Seven quantum particles joined as a network of 10 bonds: bounds from springs

Seven distinguishable particles of mass 1, except that number 7 has mass 4, move in the three-dimensional continuum at zero total momentum. They are bonded along 12, 13, 23, 25, 27, 34, 45, 56, 57, 67, and H = Σpᵢ²/2mᵢ + Σ_bonds v(r), with ħ = 1. Bound the ground-state energy E for v = −1/r and v = r³.

Bounds are rounded outwards (lower ones down, upper ones up), and the constants in their formulas in the safe direction. Percentages come from the printed numbers.

If the kinetic energy is at least Σap², with each p conjugate to its bond, then E is at least the sum of the lowest levels e(a) of ap² + v. The naive split divides each particle's 1/2m equally among its bonds. Any springs kr²/2 on the bonds give a split that wastes nothing: if their ground state has ⟨r²⟩ = (3/2)D on a bond, then a = kD²/2 and p = Σₗ⟨rₗ·r⟩pₗ/⟨r²⟩ (optimized Hall–Post). In the tables D, a and e are rounded down in turn, and sums count each bond of a row. For k = 1 the normal modes' z = ω² solve 4z⁶ − 71z⁵ + 492z⁴ − 1688z³ + 2986z² − 2542z + 790 = 0, and are 0.706, 1.60, 2.08, 3.83, 3.88, 5.65, so Σω = ΣD ≈ 9.85.
bonds | naive a | D | a
12 | 1/4 + 1/8 = 3/8 | 1.07561 | 0.57846
13 | 1/4 + 1/6 = 5/12 | 1.10712 | 0.61285
23 | 1/8 + 1/6 = 7/24 | 0.99339 | 0.49341
25 | 1/8 + 1/8 = 1/4 | 0.96085 | 0.46161
27 | 1/8 + 1/24 = 1/6 | 0.77532 | 0.30056
34 | 1/6 + 1/4 = 5/12 | 1.14690 | 0.65768
45 | 1/4 + 1/8 = 3/8 | 1.11436 | 0.62089
56 | 1/8 + 1/4 = 3/8 | 1.07397 | 0.57670
57 | 1/8 + 1/24 = 1/6 | 0.72971 | 0.26623
67 | 1/4 + 1/24 = 7/24 | 0.87494 | 0.38276

For v = −1/r, scaling gives e(a) = −0.25/a. The best springs obey k ∝ 1/D^(3/2), solved by iteration (0.06 s) and rounded.
bond | naive e | e at k = 1 | tuned k | D | a | e
12 | −0.6667 | −0.4322 | 0.29 | 1.9346 | 0.5426 | −0.4608
13 | −0.6000 | −0.4080 | 0.25 | 2.1298 | 0.5670 | −0.4410
23 | −0.8572 | −0.5067 | 0.35 | 1.7016 | 0.5067 | −0.4934
25 | −1.0000 | −0.5416 | 0.55 | 1.2600 | 0.4365 | −0.5728
27 | −1.5000 | −0.8318 | 0.89 | 0.9186 | 0.3755 | −0.6658
34 | −0.6000 | −0.3802 | 0.24 | 2.2134 | 0.5878 | −0.4254
45 | −0.6667 | −0.4027 | 0.28 | 1.9924 | 0.5557 | −0.4499
56 | −0.6667 | −0.4336 | 0.45 | 1.4486 | 0.4721 | −0.5296
57 | −1.5000 | −0.9391 | 1 | 0.8490 | 0.3604 | −0.6937
67 | −0.8572 | −0.6532 | 0.67 | 1.1101 | 0.4128 | −0.6057
Summing over bonds gives E ≥ −8.9145 (naive), −5.5291 (k = 1) and −5.3381 (tuned k). Parabolas α + 0.234 kr²/2 that touch v lie above it, so envelope theory gives Σα + (3/2)Σω ≤ −7.1126 + 9.8005 × √0.234, and E ≤ −2.3717. A Gaussian with variances sD has ⟨H⟩ ≤ 2.4502/s − 6.6628/√s, so E ≤ −4.5295 at s = 0.541. Write it as exp(−ρ²/4s). Any function of this hyperradius ρ sees at most −0.54449∇² − 27.070/ρ in 18 dimensions, the operator that reproduces those terms, so E ≤ −4.6568.
Thus −5.3381 ≤ E ≤ −4.6568. Relative to the best upper bound, the three splits fall short by 91%, 19% and 15%, and the envelope misses by 49%. Tuning the springs closes 22% of the gap left at k = 1.

For v = r³, scaling gives e(a) ≥ 3.45056 a^(3/5). The best springs obey k ∝ √D, solved by iteration (0.06 s) and rounded.
bond | naive e | e at k = 1 | tuned k | D | a | e
12 | 1.915 | 2.4845 | 0.97 | 1.09533 | 0.58187 | 2.4933
13 | 2.040 | 2.5721 | 0.99 | 1.11835 | 0.61909 | 2.5878
23 | 1.647 | 2.2584 | 0.94 | 1.01822 | 0.48728 | 2.2415
25 | 1.501 | 2.1699 | 0.93 | 1.00222 | 0.46706 | 2.1853
27 | 1.177 | 1.6774 | 0.85 | 0.82626 | 0.29014 | 1.6423
34 | 2.040 | 2.6834 | 1 | 1.15385 | 0.66568 | 2.7030
45 | 1.915 | 2.5923 | 0.99 | 1.12798 | 0.62980 | 2.6146
56 | 1.915 | 2.4800 | 0.98 | 1.10684 | 0.60029 | 2.5404
57 | 1.177 | 1.5597 | 0.82 | 0.77818 | 0.24828 | 1.4957
67 | 1.647 | 1.9393 | 0.89 | 0.91879 | 0.37565 | 1.9176
Summing over bonds gives E ≥ 16.974 (naive), 22.4170 (k = 1) and 22.4215 (tuned k). Parabolas α + 3 kr²/2 that touch v lie below it, so envelope theory gives Σα + (3/2)Σω ≥ −4.150 + 14.358 × √3, and E ≥ 20.718. A Gaussian with variances sD has ⟨H⟩ ≤ 3.5897/s + 65.619 s^(3/2), so E ≤ 22.498 at s = 0.266. Functions of its hyperradius see at most −0.79772∇² + 0.82541 ρ³ in 18 dimensions, so E ≤ 22.479.
Thus 22.4215 ≤ E ≤ 22.479. Relative to the best upper bound, the three splits fall short by 24%, 0.28% and 0.26%, and the envelope misses by 7.8%. Tuning the springs closes 7% of the gap left at k = 1.